Bounds on the lowest ²B₂ and ⁴B₂ levels of He₂H₂³⁺ (R × 5R/4 rectangle, R = 1.5 bohr)

Three electrons move in the continuum around fixed nuclei: He(1), H(1), H(2) and He(2) go round a rectangle, whose side He(1)–H(1) is R and whose side H(1)–H(2) is 5R/4, where R = 1.5. In atomic units Ĥ = h₁ + h₂ + h₃ + 1/r₁₂ + 1/r₁₃ + 1/r₂₃, with h = −∇²/2 − 2/r_He(1) − 1/r_H(1) − 1/r_H(2) − 2/r_He(2). Energies omit the nuclear repulsion, 2·2/1.5 + 1/1.875 + 4/1.875 + 2·2/2.401 ≈ 6.999. The point group is C2v, with He(1) at (0, −0.94, −0.50), H(1) at (0, −0.94, 1.00), H(2) at (0, 0.94, 1.00) and He(2) at (0, 0.94, −0.50). In each of the sectors ²B₂ (transforming like y) and ⁴B₂, the levels are E₀ ≤ E₁ ≤ …, with each multiplet counted once. Enclose E₀.

Bounds are rounded outwards (lower ones and ρ down, upper ones up). Percentage gaps come from the printed numbers.

The simplest bound unites the centres. With the hydrogen-like g_A = −∇²/2 − 6/r_A, h = (1/3)g_He(1) + (1/6)g_H(1) + (1/6)g_H(2) + (1/3)g_He(2), so dropping the repulsion and filling each g's shells gives at least −40.5 for doublets (1s² 2s) and −27 for quartets (1s 2s 2p). The states of h below −0.86 are counted by the eigenvalues above 1 of its Birman–Schwinger kernel. Expanding that in 2024 Sturmians, with a bound on the rest, shows that eigenvalue number 29 is at most 0.974, so there are only 28: 12×a₁ + 7×b₂ + 6×b₁ + 3×a₂. Gaussian orbitals |i⟩ approximate those, and 5×a₁ + 4×b₂ + a₂ + b₁ more allow for correlation. Bounds on their residuals prove h ≥ Σ eᵢ|i⟩⟨i| − 0.86(1 − P), where P projects on all 39. These are the main ones used below, with their radius about the centre of charge, their mean inverse distance from each kind of centre (which shows where they sit) and their e:

orbital | √⟨r²⟩ | ⟨1/r_He(1)⟩ | ⟨1/r_H(1)⟩ | e
1a₁ | 1.18 | 1.23 | 0.61 | −4.427
1b₂ | 1.33 | 1.33 | 0.58 | −3.908
2a₁ | 1.54 | 0.67 | 0.91 | −2.977
1b₁ | 1.72 | 0.63 | 0.53 | −2.409
2b₂ | 1.8 | 0.63 | 0.92 | −2.356
3a₁ | 1.9 | 0.70 | 0.54 | −2.099
4a₁ | 2.3 | 0.59 | 0.42 | −1.972
1a₂ | 2.2 | 0.55 | 0.47 | −1.765
5a₁ | 2.3 | 0.49 | 0.49 | −1.668
3b₂ | 2.8 | 0.51 | 0.38 | −1.662

Without repulsion a configuration has its bare energy, the sum of its e. Bazley's projection restores part of the repulsion: by Cauchy–Schwarz, 1/r₁₂ is at least the operator that is (Q r₁₂ Q)⁻¹ on a set Q of orbital pairs and 0 elsewhere. One use of it is to split Ĥ into pairs, as half the sum of hᵢ + hⱼ + 2/rᵢⱼ. Each term is then above −7.282 (³B₂) as a triplet and −7.455 (¹A₁) as a singlet. That gives (3/4)(−7.282 − 7.455) ≥ −11.053 for doublets, which have on average 3/2 pairs of each kind, and (3/2)(−7.282) ≥ −10.923 for quartets, whose three pairs are all triplets. With the three projected repulsions kept together, a state with an electron outside P is only known to lie above the other two electrons' bound plus that electron's −0.86. That is a ceiling on the bounds, at −8.086 − 0.86 = −8.946 for doublets and −7.799 − 0.86 = −8.659 for quartets. With all pairs in Q, the sectors with the lowest bounds are:

sector | lowest configuration | bare | configurations | E₀ ≥
²B₂ | (1a₁)² 1b₂ | −4.427 − 4.427 − 3.908 = −12.762 | 5286 | −10.627
²A₁ | 1a₁ (1b₂)² | −4.427 − 3.908 − 3.908 = −12.243 | 5410 | −10.152
²B₁ | (1a₁)² 1b₁ | −4.427 − 4.427 − 2.409 = −11.263 | 4590 | −9.434
²A₂ | 1a₁ 1b₂ 1b₁ | −4.427 − 3.908 − 2.409 = −10.744 | 4474 | −9.110
⁴B₂ | 1a₁ 1b₂ 2a₁ | −4.427 − 3.908 − 2.977 = −11.312 | 2434 | −9.722
⁴A₁ | 1a₁ 1b₂ 2b₂ | −4.427 − 3.908 − 2.356 = −10.691 | 2382 | −9.178
⁴A₂ | 1a₁ 1b₂ 1b₁ | −4.427 − 3.908 − 2.409 = −10.744 | 2161 | −9.168
⁴B₁ | 1a₁ 1b₂ 1a₂ | −4.427 − 3.908 − 1.765 = −10.100 | 2162 | −8.692

The next bare energies in ²B₂ are 1a₁ 1b₂ 2a₁ at −11.312, (1a₁)² 2b₂ at −11.210 and (1a₁)² 3b₂ at −10.516. The next bare energies in ⁴B₂ are 1a₁ 1b₂ 3a₁ at −10.434, 1a₁ 1b₂ 4a₁ at −10.307 and 1a₁ 1b₂ 5a₁ at −10.003. With Q limited to pairs of the lowest orbitals (28 s in all), the ceiling and the first two levels' bounds are:

orbitals | ²B₂ ceiling | E₀ ≥ | E₁ ≥ | ⁴B₂ ceiling | E₀ ≥ | E₁ ≥
2 | −9.001 | −10.814 | −10.788 | −8.696 | −10.814 | −9.936
3 | −8.995 | −10.781 | −10.492 | −8.696 | −9.936 | −9.832
4 | −8.992 | −10.778 | −10.489 | −8.696 | −9.936 | −9.832
6 | −8.981 | −10.740 | −9.792 | −8.679 | −9.793 | −9.792
9 | −8.974 | −10.723 | −9.777 | −8.678 | −9.780 | −9.295
13 | −8.970 | −10.709 | −9.667 | −8.675 | −9.766 | −9.090
28 | −8.965 | −10.691 | −9.651 | −8.670 | −9.754 | −8.948
33 | −8.955 | −10.663 | −9.631 | −8.663 | −9.737 | −8.933
39 | −8.946 | −10.627 | −9.609 | −8.659 | −9.722 | −8.918

For a normalized ψ of K symmetrized correlated Gaussians, λ = ⟨Ĥ⟩ is an upper bound and r = (Ĥ − λ)ψ is the residual. If λ < ρ ≤ E₁, then (Ĥ − E₀)(Ĥ − ρ) ≥ 0, which gives Temple's E₀ ≥ λ − ‖r‖²/(ρ − λ). Even with half its kinetic energy, h is certified to stay above −7. So with T the electrons' kinetic energy and any s > 0, Ĥ + c ≥ (T + s)/2 for c = 21 + s/2. Dividing the product by Ĥ + c discounts the residual's short wavelengths, and gives the weighted bound E₀ ≥ λ − μ(ρ + c)/(ρ − λ) for a certified μ ≥ 2⟨r|(T + s)⁻¹|r⟩. Both norms are rounded up far enough to cover the rounding of λ.

²B₂ has ρ = −9.609, s = 5 and c = 23.5:

K | λ | ‖r‖² | μ | Temple's bound | weighted bound | seconds
4 | −10.413 | 8.79 | 0.184 | −21.4 | −13.593 | 0.2
8 | −10.485 | 6.72 | 0.0954 | −18.16 | −11.998 | 0.5
16 | −10.526 | 4.22 | 0.0408 | −15.13 | −11.145 | 1.3
32 | −10.544 | 2.94 | 0.0152 | −13.69 | −10.770 | 4.0
64 | −10.5501 | 1.87 | 0.00491 | −12.54 | −10.6226 | 16
128 | −10.5520 | 0.912 | 0.00137 | −11.520 | −10.5722 | 61
256 | −10.55256 | 0.505 | 0.000364 | −11.088 | −10.55792 | 240

In the last row ρ − λ = 0.94356, so the weighted bound subtracts 0.000364·13.891/0.94356 ≤ 0.00536.

⁴B₂ has ρ = −8.918, s = 5 and c = 23.5:

K | λ | ‖r‖² | μ | Temple's bound | weighted bound | seconds
4 | −9.572 | 7.63 | 0.149 | −21.3 | −12.895 | 0.2
8 | −9.643 | 5.73 | 0.0837 | −17.55 | −11.327 | 0.5
16 | −9.678 | 4.05 | 0.0383 | −15.01 | −10.413 | 1.4
32 | −9.696 | 2.22 | 0.0122 | −12.55 | −9.925 | 4.1
64 | −9.7013 | 1.64 | 0.00392 | −11.80 | −9.7743 | 16
128 | −9.7029 | 0.812 | 0.00101 | −10.74 | −9.7217 | 62
256 | −9.70328 | 0.448 | 0.000227 | −10.274 | −9.70750 | 250

In the last row ρ − λ = 0.78528, so the weighted bound subtracts 0.000227·14.582/0.78528 ≤ 0.00422.

Here are the lower bounds together. In brackets is each one's gap to the best upper bound, relative to the ionization energy (the ion's ground energy, from a separate trial function, less this level's upper bound: −8.063 + 10.552 = 2.489 for ²B₂) and the mean electron repulsion (1.538 for ⁴B₂).

method | ²B₂ | ⁴B₂
united centres | −40.5 (1203%) | −27 (1125%)
bare | −12.762 (89%) | −11.312 (105%)
pairs | −11.053 (20%) | −10.923 (79%)
Bazley, 39 orbitals | −10.627 (3.0%) | −9.722 (1.2%)
Temple | −11.088 (22%) | −10.274 (37%)
weighted | −10.55792 (0.22%) | −9.70750 (0.27%)
E₀ ∈ | [−10.55792, −10.55256] | [−9.70750, −9.70328]

⁴B₂ − ²B₂ is in [0.84506, 0.85464], and the first row whose bound on ⁴B₂ proves that order is "Bazley, 39 orbitals". Adding at least 6.999 for the centres puts ²B₂ above −3.559, at least 1.288 above separated ground-state He + He⁺ + H⁺ + H⁺ (at most −(2 − 5/16)² − 2 ≤ −4.847, by a screened 1s² trial function). Adding at least 6.999 for the centres puts ⁴B₂ above −2.709, at least 1.791 above separated ground-state He⁺ + He⁺ + H + H⁺ (−2 − 2 − 1/2 = −4.5). The lowest doublet is ²B₂, as the same methods give ²A₁ ≥ −10.152, ²B₁ ≥ −9.434 and ²A₂ ≥ −9.110. The lowest quartet is ⁴B₂, as the same methods give ⁴A₁ ≥ −9.178, ⁴A₂ ≥ −9.168 and ⁴B₁ ≥ −8.692. The last trial functions have these means, which are not bounds (Σ runs over the electrons or their pairs, and equivalent centres are averaged):

state | kinetic energy | r₁₂ | Σ1/rᵢⱼ | Σ1/r_He(1) | Σ1/r_H(1)
²B₂ | 5.035 | 1.86 | 2.030 | 3.475 | 1.858
⁴B₂ | 5.397 | 2.19 | 1.538 | 3.126 | 2.067